Quantum bond vibrations in heptafulvene, C₈H₈

In a Su–Schrieffer–Heeger model without Coulomb terms, 8 π electrons in all, each of spin ½, move on 8 carbon atoms, bonded along 1–2–3–4–5–6–7–8–2. The one-electron matrix h has −t on each of the 8 bonds, and each t is the coordinate of its own untruncated oscillator, with the potential (t − 1)²/κ and the quantum ω. In units of an unstrained bond's hopping, κ = 1 and ω = 0.1. Enclose the ground energy E, counted from the free oscillators' zero-point energy.

Bounds are rounded outwards (lower ones down, upper ones up), and both terms of a bond's energy are rounded so as to lower it. The tables' gaps come from the printed numbers.

At t = 1, det(x + h) = (x³ + x² − 2x − 1)(x⁵ − x⁴ − 5x³ + 4x² + 4x − 1). The occupied Hückel levels are −2.091, −1.443, −1.247, −0.216, which give −9.994. A Lewis structure that doubles 1–2, 3–4, 5–6, 7–8, at t = 2, gives E ≤ −4·3 = −12.

At any geometry the electrons' energy is at least −tr|X|, with X = h − μ, and tr|X| ≤ tr(A + XA⁻¹X)/2 for every matrix A > 0. That is quadratic in the t's, so H lies above a set of softened harmonic oscillators. For μ = 0 and a diagonal A, each atom adds −A/2. A bond gains −ct², with c the mean of 1/A on its two atoms, and its ground energy is −c/(1 − κc) + (ω/2)(√(1 − κc) − 1).
A = 2.4, as in McClelland's bound, gives E ≥ −8·1.2 − 8(0.7143 + 0.0119) = −15.4096. Better, take A = 1.8 on the one atom with one bond, 2.4 on the six atoms with two bonds and 2.9 on the one atom with three bonds:
one bond of type 1–3: c = 235/522, 1 − κc = 287/522, energy −0.8189 − 0.013
five bonds of type 2–2: c = 5/12, 1 − κc = 7/12, energy −0.7143 − 0.0119
two bonds of type 2–3: c = 265/696, 1 − κc = 431/696, energy −0.6149 − 0.0107
So E ≥ −(1·1.8 + 6·2.4 + 1·2.9)/2 − 1·0.8319 − 5·0.7262 − 2·0.6256 = −15.2641.

From above, relaxing the bonds to t = 1 + κp, with p the bond order, moves the levels to −3.32, −2.33, −2.13, −0.68, at an elastic cost of 3.536. From the unrounded levels, that determinant gives E ≤ −13.394, and mixing in states with one phonon and one electron–hole pair gives E ≤ −13.423 (20 ms). The unrounded levels' HOMO–LUMO gap goes from 0.661 to 1.711. The tables give upper minus lower bound relative to the upper bound's gain over Hückel, here 3.429. The choice A = |X|, with μ at the Fermi level, makes the inequality exact at one geometry. At the relaxed one its diagonal is 1.65, 2.54, 2.07, 2.17, 2.12, 2.12, 2.17, 2.07. The first two rows are worked above, and each later bound is a separate certificate with a full matrix A.
A | E ≥ | gap
a number | −15.4096 | 58%
by number of bonds | −15.2641 | 54%
|X| with every t ≈ 1.62 | no bound: the oscillators are unstable | undefined
|X| at the relaxed geometry | −13.548 | 3.6%
optimized (30 ms) | −13.545 | 3.6%

At the relaxed geometry the comparison potential touches the true one and is convex, so for classical nuclei that geometry is the global minimum (to 10⁻⁶ in energy). The optimized A leaves frequencies of 0.45, 0.50, 0.51, 0.62, 0.64, 0.74, 0.76, 0.79 times ω. Against the determinant it loses 0.151, 1.2% of that in the potential's minimum and 98.8% in zero-point energy, while the phonon admixture gains 0.029. Uncertified:
bonds | Hückel p | relaxed t | mean t in the lower bound
1–2 | 0.76 | 1.87 | 1.85
2–3, 2–8 | 0.45 | 1.34 | 1.35
3–4, 7–8 | 0.77 | 1.87 | 1.84
4–5, 6–7 | 0.54 | 1.39 | 1.41
5–6 | 0.74 | 1.85 | 1.82

one change | range of relaxed t | E ≥, relaxed A | E ≥, optimized A | E ≤ | gap
ω = 0.03 | as above | −13.441 | −13.440 | −13.403 | 1.1%
ω = 0.3 | as above | −13.855 | −13.836 | −13.475 | 10%
ω = 0.5 | as above | −14.162 | −14.115 | −13.521 | 17%
ω = 1 | as above | −14.929 | −14.766 | −13.616 | 32%
κ = 0.1 | 1.04 to 1.08 | −10.346 | −10.346 | −10.327 | 5.7%
κ = 0.2 | 1.09 to 1.16 | −10.698 | −10.697 | −10.662 | 5.2%
κ = 0.3 | 1.13 to 1.24 | −11.050 | −11.049 | −10.999 | 5.0%
κ = 1.2 | 1.38 to 2.07 | −14.276 | −14.273 | −14.137 | 3.3%
κ = 1.5 | 1.44 to 2.36 | −15.379 | −15.376 | −15.225 | 2.9%